The order of the levels of a one-electron model of Dy⁸⁺

In the continuum in three dimensions, H = −½∇² + V(r) in atomic units, with V(r) = −(9 + 57/(1 + 4.3(e^(1.4r) − 1)))/r. The parameters are round model values. A level's label starts with its number of radial nodes plus ℓ + 1. In what order do the bound levels come, as 58 spin-½ particles fill them, and how short a proof does each step have?

Bounds are rounded outwards (lower ones down, upper ones up), and each staircase's heights away from the curve that it bounds, sometimes with an extra margin. Gaps between levels come from the printed numbers.

At a fixed energy ε, w = √r times the radial function obeys w″ = Qw in the variable ln r, with Q = (ℓ + ½)² + 2r²(V − ε). By Sturm's theorem its zeros count the sector's levels below ε, and raising Q can only remove zeros. So a staircase above Q can prove that one level is below ε, and a staircase below Q that the next is above. The table lists consecutive levels from a validated integration, leaving out the deepest, with the running number of states. It then gives the gap to the next level, between the middles of their intervals and relative to the lower one's binding energy, a separating ε, and the fewest steps found for the two staircases, with at most 60 each and round radii.

level | E between | states | gap | ε | steps
3s | −78.21 and −78.20 | 12 | 7.7% | – | none found
3p | −72.20 and −72.19 | 18 | 16% | −66 | 43 + 18
3d | −60.60 and −60.59 | 28 | 62% | −42 | 7 + 11
4s | −23.10 and −23.09 | 30 | 11% | – | none found
4p | −20.60 and −20.59 | 36 | 22% | −18 | 42 + 26
4d | −16.00 and −15.99 | 46 | 37% | −12 | 14 + 7
4f | −10.16 and −10.15 | 60 | 20% | −9.5 | 28 + 54
5s | −8.118 and −8.117 | 62 | 12% | – | none found
5p | −7.152 and −7.151 | 68 | 24% | −6.3 | 45 + 25
5d | −5.468 and −5.467 | 78 | – | – | –
In this model the 58 particles leave two places free in 4f.

Two of these pairs of staircases are written out below. On a step of height ±k², let a be k times its length in ln r. Then y = w′/w becomes k(y + k tanh a)/(k + y tanh a) for +k², and k(y − k tan a)/(k + y tan a) for −k². A finite first step starts w at y = k, and the last step adds a zero if it's entered with y < −k. A wall is an infinitely high step, which starts w at zero or ends the count. Each row gives the radius where a step ends, its height (proved in interval arithmetic), a, the new y and the zeros so far. The proof itself uses unrounded a and y.

For 3d < −42, Q = 6.25 − 18r + 84r² − 1140r/(43e^(1.4r) − 33), and a staircase above Q must give at least one zero:
r | height | a | y | zeros
0.057 | 6.26 | – | 2.502 | 0
0.093 | 0.71 | 0.4125 | 1.311 | 0
0.13 | −1.33 | 0.3863 | 0.5757 | 0
0.28 | −2.62 | 1.242 | −2.041 | 0
0.38 | 0.77 | 0.2680 | −4.628 | 0
0.61 | 16.31 | 1.911 | 7.870 | 1
∞ | wall | – | – | 1

For 4s > −42, Q = 0.25 − 18r + 84r² − 1140r/(43e^(1.4r) − 33), and a staircase below Q must give at most three zeros:
r | height | a | y | zeros
0.0012 | 0.09 | – | 0.3000 | 0
0.003 | −0.14 | 0.3428 | 0.1294 | 0
0.0056 | −0.47 | 0.4279 | −0.1687 | 0
0.0094 | −0.93 | 0.4995 | −0.7683 | 0
0.016 | −1.68 | 0.6894 | −3.592 | 0
0.044 | −4.32 | 2.103 | −0.01489 | 1
0.065 | −5.83 | 0.9421 | −3.364 | 1
0.36 | −9.54 | 5.287 | 0.5242 | 3
0.46 | −6.1 | 0.6054 | −1.033 | 3
0.59 | −0.99 | 0.2476 | −1.742 | 3
∞ | 8.55 | – | k ≈ 2.924 | 3

For 4d < −12, Q = 6.25 − 18r + 24r² − 1140r/(43e^(1.4r) − 33), and a staircase above Q must give at least two zeros:
r | height | a | y | zeros
0.044 | 6.26 | – | 2.502 | 0
0.068 | 1.57 | 0.5455 | 1.568 | 0
0.089 | −0.28 | 0.1424 | 1.047 | 0
0.11 | −1.62 | 0.2696 | 0.5667 | 0
0.135 | −2.74 | 0.3390 | −0.01515 | 0
0.17 | −3.86 | 0.4529 | −0.9749 | 0
0.295 | −5.1 | 1.245 | 27.66 | 1
0.49 | −7.47 | 1.387 | 0.2341 | 1
0.59 | −6.32 | 0.4669 | −0.9868 | 1
0.68 | −4.77 | 0.3101 | −1.972 | 1
0.8 | −2.02 | 0.2310 | −3.423 | 1
0.98 | 3.48 | 0.3786 | −8.167 | 1
1.5 | 27.88 | 2.248 | 5.859 | 2
∞ | wall | – | – | 2

For 4f > −12, Q = 12.25 − 18r + 24r² − 1140r/(43e^(1.4r) − 33), and a staircase below Q must give no zeros:
r | height | a | y | zeros
0.135 | 2.13 | – | 1.459 | 0
0.195 | 0.19 | 0.1603 | 0.9978 | 0
0.255 | −1 | 0.2683 | 0.5673 | 0
0.56 | −1.91 | 1.087 | −1.159 | 0
0.7 | −0.74 | 0.1920 | −1.796 | 0
0.91 | 1.62 | 0.3339 | −2.540 | 0
∞ | 7.15 | – | k ≈ 2.674 | 0